Bound states of a network with four attractive vertices and three leads

The wires are BC, CE, GL of length 1; CJ, DG, FH, KL of length 2; AB, AD, EF, FI, IJ, IK, KM of length 3. Half-infinite leads start at A, E and K. A continuous ψ has the energy ∫ψ′² + Σαψ(vertex)², with α = −1 at I and K; α = −1/2 at E and G; α = 0 at A, C, H and M; α = 1 at B, D, F and L; α = 3 at J. Count the levels λ = −κ² below the continuum, and bound them.

Bounds on λ and κ are rounded outwards (lower ones down, upper ones up), and for the supersolution κ coth κℓ is rounded down and κ/sinh κℓ up. Percentages and factors come from the printed bounds, and are rounded up.

For given vertex values, named after the vertices, the least energy is approached with ψ linear on the wires and nearly constant on the leads:

2A²/3 + 7B²/3 + 5C²/2 + 11D²/6 + 5E²/6 + 13F²/6 + G² + H²/2 + 23J²/6 + K²/6 + 5L²/2 + M²/3 − 2AB/3 − 2AD/3 − 2BC − 2CE − CJ − DG − 2EF/3 − FH − 2FI/3 − 2GL − 2IJ/3 − 2IK/3 − KL − 2KM/3
= (1/2)(H − F)² + (1/3)(M − K)² + (2/3)(A − B/2 − D/2)² + (13/6)(B − 6C/13 − D/13)² + (43/26)(D − 2C/43 − 13G/43)² + (5/6)(E − 6C/5 − 2F/5)² + (23/15)(F − 6C/23 − 5I/23)² + (73/86)(G − 2C/73 − 86L/73)² + (23/6)(J − 3C/23 − 2I/23)² + (1116/1679)(C − 73I/372 − 23L/558)² − (1087/8556)(I + 2852K/1087 + 46L/1087)² + (1539/2174)(K − 3169L/4617)² + (13678/13851)L².

With one negative square, there is exactly one negative level.

Cutting every wire at its midpoint lowers all levels, and forcing ψ = 0 at a vertex's neighbours raises the lowest. Either way, each attractive vertex is left at the centre of a star, whose κ solves one equation.

vertex | cut star | pinned star
E | κ[1 + tanh(κ/2) + tanh(3κ/2)] = 1/2, κ ≤ 0.314 | unbound: Σ1/ℓ = 4/3 ≥ 1/2
G | κ[tanh(κ/2) + tanh(κ)] = 1/2, κ ≤ 0.602 | unbound: Σ1/ℓ = 3/2 ≥ 1/2
I | κ[3 tanh(3κ/2)] = 1, κ ≤ 0.515 | unbound: Σ1/ℓ = 1 ≥ 1
K | κ[1 + tanh(κ) + 2 tanh(3κ/2)] = 1, κ ≤ 0.406 | unbound: Σ1/ℓ = 7/6 ≥ 1

So λ₁ ≥ −0.363. No pinned star binds, though the network does.

For given vertex values, the least energy plus κ²∫ψ² is a quadratic form. Its matrix Q has the diagonal α + κ×(leads) + Σκ coth κℓ and the off-diagonals −κ/sinh κℓ. At κ = 0.32, (κ coth κℓ, κ/sinh κℓ) is (1.033, 0.984) for ℓ = 1; (0.566, 0.468) for ℓ = 2; (0.429, 0.288) for ℓ = 3. Rounded down and applied to (2, 2, 4, 4, 6, 9, 13, 8, 54, 5, 39, 12, 27), Q gives

A: 1.178×2 − 0.288×(2 + 4) = 0.628
B: 2.462×2 − 0.288×2 − 0.984×4 = 0.412
C: 2.632×4 − 0.984×(2 + 6) − 0.468×5 = 0.316
D: 1.995×4 − 0.288×2 − 0.468×13 = 1.32
E: 1.282×6 − 0.984×4 − 0.288×9 = 1.164
F: 2.424×9 − 0.288×(6 + 54) − 0.468×8 = 0.792
G: 1.099×13 − 0.468×4 − 0.984×12 = 0.607
H: 0.566×8 − 0.468×9 = 0.316
I: 0.287×54 − 0.288×(9 + 5 + 39) = 0.234
J: 3.995×5 − 0.468×4 − 0.288×54 = 2.551
K: 0.744×39 − 0.288×(54 + 27) − 0.468×12 = 0.072
L: 2.599×12 − 0.984×13 − 0.468×39 = 0.144
M: 0.429×27 − 0.288×39 = 0.351

Such a positive vector with no negative row (a supersolution) makes Q positive semidefinite, so λ₁ ≥ −0.1024. In general Q has one negative pivot for each level below −κ². Take the pivots from A to M.

At κ = 0.313 they are 1.16, 2.39, 2.22, 1.92, 0.836, 2.32, 0.981, 0.469, 0.235, 3.45, 0.333, 0.949, 0.0011, and at 0.312 the negative one is M's −0.016, so −0.09797 ≤ λ₁ ≤ −0.09734.

Against that upper bound, κ² of the deepest cut star overstates the binding energy by at most a factor of 3.8, and the supersolution, with κ set just above the numerical ground state's, overstates it by at most 5.2%.

With R the inverse of the zero-energy form's matrix, changing one α by −1/Rᵥᵥ makes that form singular, and a level passes through zero.

vertex | α | Rᵥᵥ | the count becomes
A | 0 | 1.941 | 2 for α < about −0.515
B | 1 | 0.8226 | 2 for α < about −0.216
C | 0 | 1.680 | 2 for α < about −0.595
D | 1 | 814/977 | 2 for α < −163/814 ≈ −0.200
E | −1/2 | 4.421 | 2 for α < about −0.726
F | 1 | 1.126 | 2 for α < about 0.112
G | −1/2 | 2.564 | 2 for α < about −0.890
H | 0 | 3.126 | 2 for α < about −0.320
I | −1 | 5.293 | 2 for α < about −1.19
J | 3 | 0.3513 | 2 for α < about 0.153
K | −1 | 1.890 | 2 for α < about −1.53
L | 1 | 1.01265 | 2 for α < about 0.0125
M | 0 | 4.8897 | 2 for α < about −0.205